Onsager's bound for 50 line charges in a round harmonic trap

50 classical line charges (or point vortices) move in a plane: 10 of kind A (charge q = 1, stiffness s = 1), 6 of kind B (charge q = 1, stiffness s = 2), 30 of kind C (charge q = 1, stiffness s = 3) and 4 of kind D (charge q = 1, stiffness s = 6). A pair at distance r has the energy −qq′ ln r, and the trap gives each particle qsρ²/2, where ρ is its distance from the centre. A charge 4 of the same sign is fixed at the centre. Enclose the lowest energy E₀.

Bounds are rounded outwards (lower ones down, upper ones up). Percentage gaps come from the printed bounds.

Onsager's idea is to smear each charge over a disc of radius a. By Newton's theorem that can only lower the repulsions, and it adds the self-energy q²(1/8 − ½ ln a). The result is a charged fluid, whose energy is convex in its density, so it can't lie below the fluid's equilibrium.

The fluid. A layer that encloses the charge y balances at ρ² = y/s, and adds (y/2)(1 − ln(y/s)) per unit charge, whose integral is y²(3/8 − ¼ ln(y/s)). Stiffer kinds lie inside, with empty gaps between them.
kind | y | ρ | energy
D | 4 to 8 | 0.816 to 1.155 | 11.775
C | 8 to 38 | 1.633 to 3.559 | −383.376
B | 38 to 44 | 4.359 to 4.69 | −248.622
A | 44 to 54 | 6.633 to 7.348 | −708.922
The total is −1329.145.

Smearing also raises a particle's trap energy by (1/4)qsa². The two costs are least at a² = q/s, when the disc has the fluid's density, and then total q²(3/8 − ½ ln a). The table uses the unrounded a.
kind | a | cost each | cost in all
A | 1 | 0.375 | 3.750
B | 0.7071 | 0.54829 | 3.290
C | 0.5774 | 0.64965 | 19.490
D | 0.4082 | 0.82294 | 3.292
Subtracting 29.822 gives E₀ ≥ −1358.97.

The best of 300 numerical descents gives −1358.97 ≤ E₀ ≤ −1353.51. Its particles lie at these ρ:
kind | fluid | crystal | 2a | median distance to the nearest particle of any kind
A | 6.63–7.35 | 10 at 6.94–6.97 | 2.00 | 3.08
B | 4.36–4.69 | 6 at 4.49 | 1.41 | 1.57
C | 1.63–3.56 | 12 at 2.06–2.23, 18 at 2.96–3.24 | 1.15 | 1.03
D | 0.82–1.15 | 4 at 0.96 | 0.82 | 1.24

Overlapping discs account for 0.2% of the gap (uncertified, from unrounded values): 46 CC pairs within 1.15, the closest at 1.01. The rest is the smeared crystal's energy above the fluid's. Relative to Σq² = 50, the gap is 11%. Other shapes, each at its best size, do no better:
smearing | lower bound | gap
hollow rings | −1361.39 | 16%
Gaussian clouds | −1359.94 | 13%
discs of one radius, 0.606 | −1360.41 | 14%